An exciton in an anisotropic sheet

The reduced masses along x and y are 1 and 5. In effective atomic units H = ½p_x² + 0.1p_y² − 1/r. Enclose E, the third level with odd parity under x → −x and odd parity under y → −y, in the 2D continuum.

Bounds are rounded outwards (lower ones down, upper ones up). Gaps and percentages come from the printed numbers.

Lowering every inverse mass to 0.2 leaves a Coulomb level with n = 9/2, so E ≥ −1/(2·0.2·4.5²) ≥ −0.12346.

To prove E ≥ ε, show that H − ε has at most two negative eigenvalues. For a share t of the kinetic energy, write H − ε = [t(p² + λ²)/2 − 1/r] + W. The bracket is diagonal in the Sturmians, which are Coulomb functions with the common exponent λ and ⟨1/r⟩ = 1. Its entries are tλn − 1, with n = radial nodes + |m| + ½, so only the first few are negative. W is a sum of squares ‖Xψ‖². Projecting each Xψ on a few Sturmians can only lower it, and leaves a finite matrix (Bazley–Fox).

Take t = 0.2, λ = 0.83 and ε = −0.0689, so that W = 0.4p_x² + 0.00001. Drop the last term, which is positive. Let c₁ to c₉ be ψ's coefficients on (n, abs(m)) = (5/2, 2), (7/2, 2), (9/2, 2), (9/2, 4), (11/2, 2), (11/2, 4), (13/2, 2), (13/2, 4), (13/2, 6). The bracket is nonnegative on all others, and on these it gives
  −0.585c₁² − 0.419c₂² − 0.253c₃² − 0.253c₄² − 0.087c₅² − 0.087c₆² + 0.079c₇² + 0.079c₈² + 0.079c₉².
Projected on n ≤ 11/2, the term in p_x² adds
  0.4125(c₁ + 0.4311c₂ − 0.04174c₃ − 0.6627c₄ − 0.07794c₅ − 0.2700c₆ − 0.04008c₇ − 0.1098c₈)²
  + 0.4801(c₂ + (20√3/69)c₃ + (5√21/483)c₄ − (11√7/161)c₅ − 0.6262c₆ − (4√14/161)c₇ − 0.2546c₈)²
  + 0.5052(c₃ + (√7/28)c₄ + (3√21/35)c₅ + (3√7/140)c₆ − (√42/35)c₇ − (3√35/35)c₈)²
  + 0.5263(c₄ + (11/93)c₆ − (4√5/93)c₈ − (4√330/93)c₉)²
  + 0.3984(c₅ + (√3/12)c₆ + (√2/2)c₇ + (√15/12)c₈)²
  + 0.2209(c₆ + (√5/5)c₈ + 0.2202c₉)²
  + 0.1660(c₇)²
  + 0.1660(c₈)²
  + 0.1660(c₉)².
The sum has the diagonal −0.173, 0.138, 0.374, 0.460, 0.408, 0.370, 0.466, 0.502, 0.577. Eliminating c₉ down to c₁ gives the pivots 0.577, 0.495, 0.420, 0.300, 0.230, 0.113, −0.052, 0.0082, −14.2. With only two negative pivots, E ≥ −0.0689.

Now every square is projected on n ≤ N + 1 and abs(m) ≤ max abs(m) + 1. The upper bound is Rayleigh–Ritz's on n ≤ N, with its own λ, and both are checked in interval arithmetic.
N | max abs(m) | functions | λ | t | lower | upper | gap/binding | seconds, given λ
9/2 | 4 | 4 | 0.8 | 0.19 | −0.069 | −0.042 | 0.47 | 0.03
13/2 | 6 | 9 | 0.8 | 0.19 | −0.0613 | −0.0520 | 0.16 | 0.04
17/2 | 8 | 16 | 0.8 | 0.18 | −0.0584 | −0.0555 | 0.051 | 0.04
23/2 | 11 | 30 | 0.8 | 0.17 | −0.05730 | −0.05700 | 0.0053 | 0.04
31/2 | 12 | 54 | 1 | 0.11 | −0.057152 | −0.057122 | 5.3e-4 | 0.07
43/2 | 14 | 98 | 1.2 | 0.079 | −0.0571397 | −0.0571365 | 5.6e-5 | 0.06
59/2 | 17 | 168 | 1.2 | 0.079 | −0.05713837 | −0.05713795 | 7.4e-6 | 0.1
83/2 | 21 | 310 | 1.5 | 0.05 | −0.057138185 | −0.057138174 | 1.9e-7 | 0.2
The binding energy obeys 0.057138174 ≤ −E ≤ 0.057138185, and relative gaps use its lower end. The earlier lower bounds fall short of the best upper one by 116% (heaviest mass) and 21% (the worked projection).

At N = 43/2 and ε = −0.0571397, W = 0.4605p_x² + 0.0605p_y² + 0.0002597. Without the term in p_x², the bound is −0.21; without p_y², the bound is −0.089.

Keeping only the lowest angular momenta, at N = 43/2 and the same λ, with t searched afresh:
max abs(m) | its weight in ψ at N = 83/2 (uncertified) | lower | upper
2 | 0.6336 | −0.094 | −0.041
4 | 0.2751 | −0.072 | −0.0515
6 | 0.0764 | −0.0588 | −0.0557
8 | 0.0128 | −0.05743 | −0.05685
10 | 0.0018 | −0.057184 | −0.057086

The best Ritz function's moments (uncertified) are ⟨1/r⟩ ≈ 0.114, ⟨x²⟩ ≈ 74.1, ⟨y²⟩ ≈ 76.9, ⟨p_x²⟩ ≈ 0.0577 and ⟨p_y²⟩ ≈ 0.283.

Other levels, bounded the same way:
sector | level | lower | upper | level − E ≥ | ≤
even in x, even in y | 1 | −4.2011 | −4.1981 | −4.1440 | −4.1409
even in x, odd in y | 1 | −0.683588 | −0.683586 | −0.626450 | −0.626447
odd in x, even in y | 1 | −0.308602 | −0.308592 | −0.251464 | −0.251453
odd in x, odd in y | 1 | −0.158548 | −0.158543 | −0.101410 | −0.101404

Varying the mass along y:
mass along y | binding at least | at most
1.5 | 0.030713 | 0.030714
3.5 | 0.047763 | 0.047764
5 | 0.057138 | 0.057139
7 | 0.067289 | 0.067296